He⁺ in a spherical cavity with a Neumann wall: local-energy bounds

In atomic units, H = −½∇² − 2/r acts in the 3D continuum region r < 0.5, with ∂ψ/∂r = 0 at r = 0.5. Bound E, the lowest level with ℓ = 1, from both sides. Levels are counted within that sector.

Bounds are rounded outwards (lower ones down, upper ones up). Gaps come from the printed numbers.

Put r = ½x and write the radial function as r f(x). On 0 < x < 1,
  Hf = [−2x f″ − 8f′ − 4f]/x.
The boundary condition is f′(1) = −f(1). If f > 0 inside, E lies between the extremes of the local energy e = Hf/f (Barta). For e to stay finite, f needs f′(0) = −½f(0) (the cusp).

Degree 1 allows:
  f = 2 − x,
  f′ = −1,
  f″ = 0,
  x·Hf = 4x,
  e = 4/(2 − x).
Expand both polynomials in x^j(1 − x)^(1 − j):
j | numerator | denominator | ratio
0 | 4 | 2 | 2.00
1 | 4 | 1 | 4.00
The denominators are positive, so f has no other zero and e is a weighted mean of the ratios. Rows 0 and 1 prove 2.00 ≤ E ≤ 4.00.

Degree 6 does better:
  f = 8876 − 4438x − 611x² + 484x³ + 3x⁴ − 22x⁵ + 2x⁶,
  f′ = −4438 − 1222x + 1452x² + 12x³ − 110x⁴ + 12x⁵,
  f″ = −1222 + 2904x + 36x² − 440x³ + 60x⁴,
  x·Hf = 29972x − 14980x² − 2104x³ + 1748x⁴ − 128x⁵ − 8x⁶,
  e = (29972 − 14980x − 2104x² + 1748x³ − 128x⁴ − 8x⁵)/(8876 − 4438x − 611x² + 484x³ + 3x⁴ − 22x⁵ + 2x⁶).
Expand both polynomials in x^j(1 − x)^(6 − j):
j | numerator | denominator | ratio
0 | 29972 | 8876 | 3.376746
1 | 164852 | 48818 | 3.376869
2 | 372576 | 110339 | 3.376648
3 | 442972 | 131180 | 3.376826
4 | 292272 | 86549 | 3.376954
5 | 101496 | 30058 | 3.376672
6 | 14500 | 4294 | 3.376805
Rows 2 and 4, rounded outwards, prove 3.376648 ≤ E ≤ 3.376955. Subdivision sharpens that to 3.376746 ≤ E ≤ 3.376814, with e least at x = 0.

The next level in the sector is Δ ≈ 58.6 higher. Polynomials fitted to flatten e about a numerical solution's energy, checked exactly, give:
degree | lower | upper | gap/Δ | seconds
3 | 3.30 | 3.42 | 0.0020 | 0.005
5 | 3.37652 | 3.37710 | 9.9e-6 | 0.008
7 | 3.3767905 | 3.3767919 | 2.4e-8 | 0.01

At E ≈ 3.3768 the eigenfunction's series begins 1 − 0.5x − 0.0688x² + 0.0545x³ + 2.55e-4 x⁴ − 0.00232x⁵, and f/8876 begins 1 − 0.5x − 0.0688x² + 0.0545x³ + 3.38e-4 x⁴ − 0.00248x⁵. The printed f of degree 6 has ⟨r⟩ ≈ 0.3977, against 0.3977 for the eigenfunction (both uncertified). Its bounds are 1.2e-6 Δ apart, while its mean energy agrees with E to 1e-8 Δ.

Local-energy bounds on the lowest level at four values of ℓ:
ℓ | lower | upper
0 | −6.246 | −6.245
1 | 3.376 | 3.377
2 | 17.365 | 17.366
3 | 35.950 | 35.951
So E lies above the lowest level of ℓ = 0, and below every level of ℓ = 2 and 3.